Which solvable potential comes closest to a spiked oscillator?

In the continuum in three dimensions, H = −∇² + V(r) (ħ = 1, mass ½), with V(r) = r² + 100/r^(3/2). With n radial nodes, bound the levels (n = 1, ℓ = 2), (n = 2, ℓ = 1), (n = 3, ℓ = 0) and (n = 2, ℓ = 3) by pointwise comparison with solvable potentials. Errors, in brackets, are relative to the kinetic energy.

Bounds are rounded outwards (lower ones down, upper ones up). Errors and the gap come from the printed numbers.

Let U be V plus the centrifugal term. If U − W ≥ c everywhere, min–max puts each level above c plus W's level, and U − W ≤ c puts it below. Each c is proved in interval arithmetic, for rounded parameters. Only some of the forms tried are listed. On each side the last is the best, leaving aside any that barely improves on a simpler one. Errors are measured from the middle of the node count's interval.

For n = 1, ℓ = 2, U = r² + 100/r^(3/2) + 6/r², and a validated node count gives 33.6738 < E < 33.6739, with a kinetic energy near 3.36.
- The Morse form, W = α²b²(e^(−2α(r − s)) − 2e^(−α(r − s))), has the level −α²(b − n − ½)² if b > n + ½, on the whole line, which only lowers it. With α = 0.23, s = 3.48 and b = 36.7: W = 71.250481[e^(−0.46(r − 3.48)) − 2e^(−0.23(r − 3.48))] and U − W ≥ 99.1522, tightest at r ≈ 2.7 and 4.6. Adding −(0.23·35.2)² ≈ −65.54522 gives E ≥ 33.606 (2.0%).
- The pseudoharmonic form, W = s(s − 1)/r² + b²r², has the level b(4n + 2s + 1). With s = 12.6 and b = 1: W = 146.16/r² + r² and U − W ≤ 3.831, tightest at r ≈ 3.5. Adding 1·30.2 ≈ 30.200 gives E ≤ 34.04 (11%).
- The trigonometric Rosen–Morse form, W = s(s − 1)α²/sin²(αr) − bα cot(αr), has the level −b²/(2n + 2s)² + α²(n + s)² inside a wall at π/α. With α = 0.34, s = 14 and b = 51.3: W = 21.0392/sin²(0.34r) − 17.442 cot(0.34r) and U − W ≤ 10.6618, tightest at r ≈ 2.8 and 4.5. Adding 5.1² − (51.3/30)² ≈ 23.0859 gives E ≤ 33.748 (2.2%).
The gap is 4.2%. This is how far the two best curves lie from U:
r | 2.3 | 2.7 | 4 | 4.7 | 5.2
probability inside r | 2% | 14% | 49% | 86% | 98%
Morse, below | 0.264 | 0.0002 | 0.068 | 0.009 | 0.188
trigonometric Rosen–Morse, above | 0.374 | 0.012 | 0.057 | 0.015 | 0.331

For n = 2, ℓ = 1, U = r² + 100/r^(3/2) + 2/r², and a validated node count gives 37.106 < E < 37.107, with a kinetic energy near 4.92.
- Morse, with α = 0.22, s = 3.46 and b = 40.5: W = 79.3881[e^(−0.44(r − 3.46)) − 2e^(−0.22(r − 3.46))] and U − W ≥ 106.847, tightest at r ≈ 2.6 and 4.9. Adding −(0.22·38)² ≈ −69.890 gives E ≥ 36.95 (3.2%).
- Pseudoharmonic, with s = 12.4 and b = 1: W = 141.36/r² + r² and U − W ≤ 3.897, tightest at r ≈ 3.4. Adding 1·33.8 ≈ 33.800 gives E ≤ 37.70 (12%).
- Trigonometric Rosen–Morse, with α = 0.34, s = 13.5 and b = 49.3: W = 19.5075/sin²(0.34r) − 16.762 cot(0.34r) and U − W ≤ 12.034, tightest at r ≈ 2.5 and 4.8. Adding 5.27² − (49.3/31)² ≈ 25.244 gives E ≤ 37.28 (3.5%).

For n = 3, ℓ = 0, U = r² + 100/r^(3/2), and a validated node count gives 40.715 < E < 40.716, with a kinetic energy near 6.66.
- Morse, with α = 0.22, s = 3.45 and b = 41: W = 81.3604[e^(−0.44(r − 3.45)) − 2e^(−0.22(r − 3.45))] and U − W ≥ 108.511, tightest at r ≈ 2.5 and 5.0. Adding −(0.22·37.5)² ≈ −68.063 gives E ≥ 40.44 (4.1%).
- Pseudoharmonic, with s = 12.3 and b = 1: W = 138.99/r² + r² and U − W ≤ 3.929, tightest at r ≈ 3.4. Adding 1·37.6 ≈ 37.600 gives E ≤ 41.53 (12%).
- Trigonometric Rosen–Morse, with α = 0.32, s = 14.2 and b = 64.2: W = 19.193856/sin²(0.32r) − 20.544 cot(0.32r) and U − W ≤ 14.21, tightest at r ≈ 2.6 and 5.3. Adding 5.504² − (64.2/34.4)² ≈ 26.811 gives E ≤ 41.03 (4.7%).

For n = 2, ℓ = 3, U = r² + 100/r^(3/2) + 12/r², and a validated node count gives 37.970 < E < 37.971, with a kinetic energy near 5.78.
- Morse, with α = 0.23, s = 3.52 and b = 37.3: W = 73.599241[e^(−0.46(r − 3.52)) − 2e^(−0.23(r − 3.52))] and U − W ≥ 101.882, tightest at r ≈ 2.6 and 4.8. Adding −(0.23·34.8)² ≈ −64.064 gives E ≥ 37.81 (2.8%).
- Pseudoharmonic, with s = 12.9 and b = 1: W = 153.51/r² + r² and U − W ≤ 3.722, tightest at r ≈ 3.6. Adding 1·34.8 ≈ 34.800 gives E ≤ 38.53 (9.7%).
- Trigonometric Rosen–Morse, with α = 0.33, s = 14.3 and b = 55.8: W = 20.711691/sin²(0.33r) − 18.414 cot(0.33r) and U − W ≤ 12.123, tightest at r ≈ 2.6 and 4.9. Adding 5.379² − (55.8/32.6)² ≈ 26.004 gives E ≤ 38.13 (2.8%).

By these comparisons, the step from (n = 1, ℓ = 2) up to (n = 2, ℓ = 1) is between 3.20 and 3.68, which proves their order.